Magnetization steps of spins 1 on an elongated triangular pyramid

All 7 sites have spin s = 1. H = Σ J Sᵢ·Sⱼ over 12 bonds:
J = 1 on 1–2, 1–3, 1–4, 1–7, 2–3, 2–5, 2–7, 3–6, 3–7, 4–5, 4–6, 5–6
Bound the lowest energy E(S) of each total spin. With M the total Sᶻ, which M are provably the ground state's in H − hM?

Bounds on E(S) are rounded outwards (lower ones down, upper ones up), and the largest ε is rounded up. Gaps, steps and percentages come from the printed numbers.

The polarized state has E(7) = 12×1 = 12. A magnon Σ uᵢS⁻ᵢ lowers this by ε if εuᵢ = Σⱼ J sⱼ(uᵢ − uⱼ). Here Σⱼ J sⱼ is 4 on {1,2,3} and 3 on {4,5,6,7}, which leads to ε(ε² − 6ε + 7)(ε² − 9ε + 19)² = 0. The largest ε is the top root of ε² − 9ε + 19, just under 5.6181 (2-fold). With each spin split into 2s spins 1/2, magnons are bosons whose hard cores and SᶻSᶻ repulsion (J > 0) only raise the energy, so E(7 − k) ≥ 12 − 5.6181k, and ε is the saturation field.

For S = 1, split H − M into solvable pieces, whose minima add up to a lower bound. S(A) sums the spins on the sites A, and a ⊗ b → c gives the sizes of two spins and of their sum. M′ is a piece's own M:
  S₁·S₄ is least at 1 ⊗ 1 → 0: −2; likewise S₂·S₅ and S₃·S₆
  0.5 S(4,5,6)² − M′ is least at spin 0: 0.5×0 − 1×0 = 0
  0.5 S(1,2,3,7)² − M′ is least at spin 0: 0.5×0 − 1×0 = 0
The pieces' fields total 1 on every site. Subtract the squares' s(s+1) terms, 7. The sum is −3×2 − 7 = −13, so at M = S, E(S) ≥ −13 + S.

A moment bound minimizes ⟨H⟩ requiring only ⟨O†O⟩ ≥ 0 for spin polynomials O of a given degree (at degree 3, scalars and vectors on connected sites), and that S² acts as S(S+1) in the moments used. From degree 2 it also uses two facts about a sector's lowest state: ⟨[H, Sᵢ·Sⱼ×Sₖ]⟩ = 0, and ⟨[O, [H, O]]⟩ ≥ 0 for O = Σ c Sᵢ·Sⱼ. At S = 1 the sizes are 6 (<0.1 s), 56 (<0.1 s) and 250 (0.2 s) moments. Certified bounds on E(S), with the pieces retuned for each S:
S | multiplets | magnons ≥ | pieces ≥ | degree 1 ≥ | degree 2 ≥ | degree 3 ≥ | trial ≤
6 | 6 | 6.381 | 6.000 | 1.916 | 6.188 | 6.381 | 6.382
5 | 21 | 0.763 | 1.000 | −2.664 | 1.259 | 1.483 | 1.586
4 | 49 | −4.855 | −4.000 | −6.395 | −2.801 | −2.564 | −2.473
3 | 84 | −10.473 | −7.000 | −9.280 | −5.998 | −5.761 | −5.603
2 | 105 | −16.091 | −10.000 | −11.317 | −8.335 | −8.123 | −7.988
1 | 91 | −21.709 | −12.000 | −12.501 | −9.776 | −9.614 | −9.600
0 | 36 | −27.327 | −13.000 | −12.658 | −10.036 | −9.614 | −9.536

Relative to the spectrum's width, about 12 + 9.6 = 21.6, the worst gaps to the trial energies are 82% for magnons (at S = 0), 16% for pieces (at S = 0), 21% for degree 1 (at S = 6), 2.3% for degree 2 (at S = 0) and 0.73% for degree 3 (at S = 3).

M = S is lowest wherever its trial energy − hS is below the lower bound − hS′ of every other spin S′. That proves these steps below saturation:
  M = 1 between h = −9.6 + 9.614 = 0.014 and −8.123 + 9.6 = 1.477
  M = 2 between h = −7.988 + 9.614 = 1.626 and −5.761 + 7.988 = 2.227
  M = 3 between h = −5.603 + 8.123 = 2.52 and −2.564 + 5.603 = 3.039
  M = 4 between h = −2.473 + 5.761 = 3.288 and 1.483 + 2.473 = 3.956
  M = 5 between h = 1.586 + 2.564 = 4.15 and 6.381 − 1.586 = 4.795
  M = 6 between h = 6.382 − 1.483 = 4.899 and 12 − 6.382 = 5.618
The widest of these, at 1/7 of the full M, spans 26% of the saturation field. The table leaves M = 0 undecided.